Contact forces on a line: energy bounds for AAAABBB with masses 2 : 1

Particles on a continuous line, at zero total momentum, have H = Σpᵢ²/2mᵢ − Σgᵢⱼ δ(xᵢ − xⱼ), with ħ = 1, masses m_A = 2 and m_B = 1, and couplings g_AA = 0, g_AB = 2 and g_BB = 3. Like particles are bosons. Bound the bottom E of the spectrum of AAAABBB, and test its stability.

Bounds given as decimals are rounded outwards (lower ones down, upper ones up), and decimal values of ε down. Percentages come from the printed numbers.

Pairs. If the kinetic energy is shared out as Σaᵢⱼpᵢⱼ², with pᵢⱼ conjugate to xᵢ − xⱼ, each attractive pair contributes at least −g²/4a. With μ the reduced mass, the naive a = 1/(12μ) drops the pairs' overall motion, and Hall and Post's a = (mᵢ + mⱼ)/(2μΣm) does not. Their optimized version also mixes spectators' momenta into each pᵢⱼ (particles are numbered alphabetically). Percentages are gaps to the best upper bound, relative to its size.
The attractive pairs AB and BB get a = (1/8, 1/6) and E ≥ 12 × (−8) + 3 × (−27/2) = −273/2 (174%), or a = (9/44, 2/11) and E ≥ 12 × (−44/9) + 3 × (−99/8) = −2299/24 (92%). With p₁₅ = (p₁ − p₅)/2 − (1/15)(p₂ + p₃ + p₄) − (2/45)(p₆ + p₇) and p₅₆ = (p₅ − p₆)/2, the shares can be a = (0.25946, 0.37948), rounded down, and E ≥ −64.04 (28%).

Orderings. Cut space into the orderings of the particles, and split each contact's g into shares y and y′ for the two orderings that meet there. In one ordering, give the particles numbers u that step up by y from left to right. Completing the squares |∂ᵢΨ + 2mᵢuᵢΨ|², with Σmu shifted to 0, absorbs those shares and leaves the energy ε = −2[Σmu² − (Σmu)²/Σm], so E ≥ min ε. One choice is y = g/2. Another is Barta's, 2mᵢuᵢ = −∂ᵢ ln ψ for ψ = exp(−Σκᵢⱼ|xᵢ − xⱼ|) with κ = μg, and then ε is ψ's local energy. Mirror images are counted together.
Here κ = 0 (AA), 4/3 (AB) and 3/2 (BB).
ordering | ε for y = g/2 | 2mu from ψ | its ε
AAAABBB | −399/11 | −4, −4, −4, −4, 7/3, 16/3, 25/3 | −203/3
AAABABB | −529/11 | −4, −4, −4, −1/3, −4/3, 16/3, 25/3 | −553/9
AAABBAB | −694/11 | −4, −4, −4, −1/3, 8/3, 4/3, 25/3 | −457/9
AAABBBA | −999/11 | −4, −4, −4, −1/3, 8/3, 17/3, 4 | −107/3
AABAABB | −43 | −4, −4, −3, −4/3, −4/3, 16/3, 25/3 | −187/3
AABABAB | −768/11 | −4, −4, −3, −4/3, 8/3, 4/3, 25/3 | −155/3
AABABBA | −1068/11 | −4, −4, −3, −4/3, 8/3, 17/3, 4 | −329/9
AABBAAB | −65 | −4, −4, −3, 0, 4/3, 4/3, 25/3 | −433/9
AABBABA | −1123/11 | −4, −4, −3, 0, 4/3, 17/3, 4 | −33
AABBBAA | −109 | −4, −4, −3, 0, 3, 4, 4 | −25
ABAAABB | −353/11 | −4, −17/3, −4/3, −4/3, −4/3, 16/3, 25/3 | −211/3
ABAABAB | −576/11 | −4, −17/3, −4/3, −4/3, 8/3, 4/3, 25/3 | −179/3
ABAABBA | −76 | −4, −17/3, −4/3, −4/3, 8/3, 17/3, 4 | −401/9
ABABAAB | −672/11 | −4, −17/3, −4/3, 0, 4/3, 4/3, 25/3 | −505/9
ABABABA | −96 | −4, −17/3, −4/3, 0, 4/3, 17/3, 4 | −41
ABBAAAB | −540/11 | −4, −17/3, −8/3, 4/3, 4/3, 4/3, 25/3 | −179/3
BAAAABB | −169/11 | −25/3, −4/3, −4/3, −4/3, −4/3, 16/3, 25/3 | −769/9
BAAABAB | −320/11 | −25/3, −4/3, −4/3, −4/3, 8/3, 4/3, 25/3 | −673/9
BAABAAB | −32 | −25/3, −4/3, −4/3, 0, 4/3, 4/3, 25/3 | −641/9
Halving is limited by AABBBAA, where u = (0, 0, 1, 5/2, 4, 5, 5) and E ≥ −2[493/4 − (55/2)²/11] = −109 (119%). Barta's choice is limited by BAAAABB, and gives E ≥ −769/9 (71%).

Best shares. Maximizing min ε, with y + y′ ≥ g at each contact, is a convex problem, whose solution is rounded here. The last column compares its multipliers with the orderings' probabilities in the best one-term trial state, each rounded so that they add up to 1.
ordering | y | ε | probability
AAAABBB | 0, 0, 0, 1.6, 1.5, 1.5 | −50.94 | 0.053 / 0.046
AAABABB | 0, 0, 0.77, 0.4, 2.11, 1.5 | −51.19 | 0.057 / 0.053
AAABBAB | 0, 0, 0.82, 1.5, −0.11, 2.67 | −51.14 | 0.058 / 0.058
AAABBBA | 0, 0, 0.89, 1.5, 1.5, −0.67 | −51.07 | 0.055 / 0.075
AABAABB | 0, −0.01, 1.23, 0, 2.16, 1.5 | −51.05 | 0.058 / 0.053
AABABAB | 0, 0, 1.18, 1.28, −0.16, 2.7 | −51.03 | 0.060 / 0.058
AABABBA | 0, 0.05, 1.11, 1.38, 1.5, −0.7 | −51.14 | 0.058 / 0.075
AABBAAB | 0, 0.04, 1.5, 0.72, 0, 2.73 | −51.11 | 0.059 / 0.058
AABBABA | 0, 0.08, 1.5, 0.62, 1.88, −0.73 | −50.99 | 0.058 / 0.075
AABBBAA | 0, 0.12, 1.5, 1.5, 0.12, 0 | −51.00 | 0.028 / 0.041
ABAAABB | −0.75, 2.01, 0, 0, 2.19, 1.5 | −50.93 | 0.056 / 0.048
ABAABAB | −0.77, 2, 0, 1.34, −0.19, 2.71 | −51.06 | 0.060 / 0.053
ABAABBA | −0.75, 1.95, 0, 1.44, 1.5, −0.71 | −51.03 | 0.059 / 0.069
ABABAAB | −0.77, 1.96, 0.5, 0.66, 0, 2.75 | −51.16 | 0.059 / 0.053
ABABABA | −0.75, 1.92, 0.56, 0.56, 1.92, −0.75 | −51.06 | 0.030 / 0.034
ABBAAAB | −0.74, 1.5, 1.5, 0, 0, 2.75 | −50.91 | 0.057 / 0.053
BAAAABB | 2.75, 0, 0, 0, 2.23, 1.5 | −51.03 | 0.051 / 0.037
BAAABAB | 2.77, 0, 0, 1.4, −0.23, 2.74 | −50.99 | 0.056 / 0.041
BAABAAB | 2.77, 0, 0.6, 0.6, 0, 2.77 | −51.19 | 0.028 / 0.020
So E ≥ −51.19, and with six decimals in y, E ≥ −51.05 (2.4%, 0.2 s).

Upper bounds. The state exp(−Σ c × gap between neighbours) is continuous if each rate c depends only on the two groups that the gap separates, and an ordering then has weight Π1/c, as does its mirror image.
Barta's ψ has c = 4 (A|AAABBB), 25/3 (B|AAAABB), 8 (AA|AABBB), 29/3 (AB|AAABB), 41/3 (BB|AAAAB), 12 (AAA|ABBB), 11 (AAB|AABB), 37/3 (ABB|AAAB) and 16 (BBB|AAAA), and the weighted mean of its ε gives E ≤ −46.64. Rates (5.7, 7.4, 10, 11, 12, 13, 13, 13, 15) give −49.33, and a sum of six such terms gives −49.87 (7.4 s).

Result. The same method bounds the fragments, whose energies are the break-up thresholds. For the whole cluster, −51.05 ≤ E ≤ −49.87. The thresholds obey E(AAABBB) ≥ −39.19, E(AABBB) + E(AA) ≥ −28.10, E(AAAABB) ≥ −23.45 and E(AAABB) + E(AB) ≥ −18.68, and the rest are no lower than the last, so AAAABBB is stable by at least 10.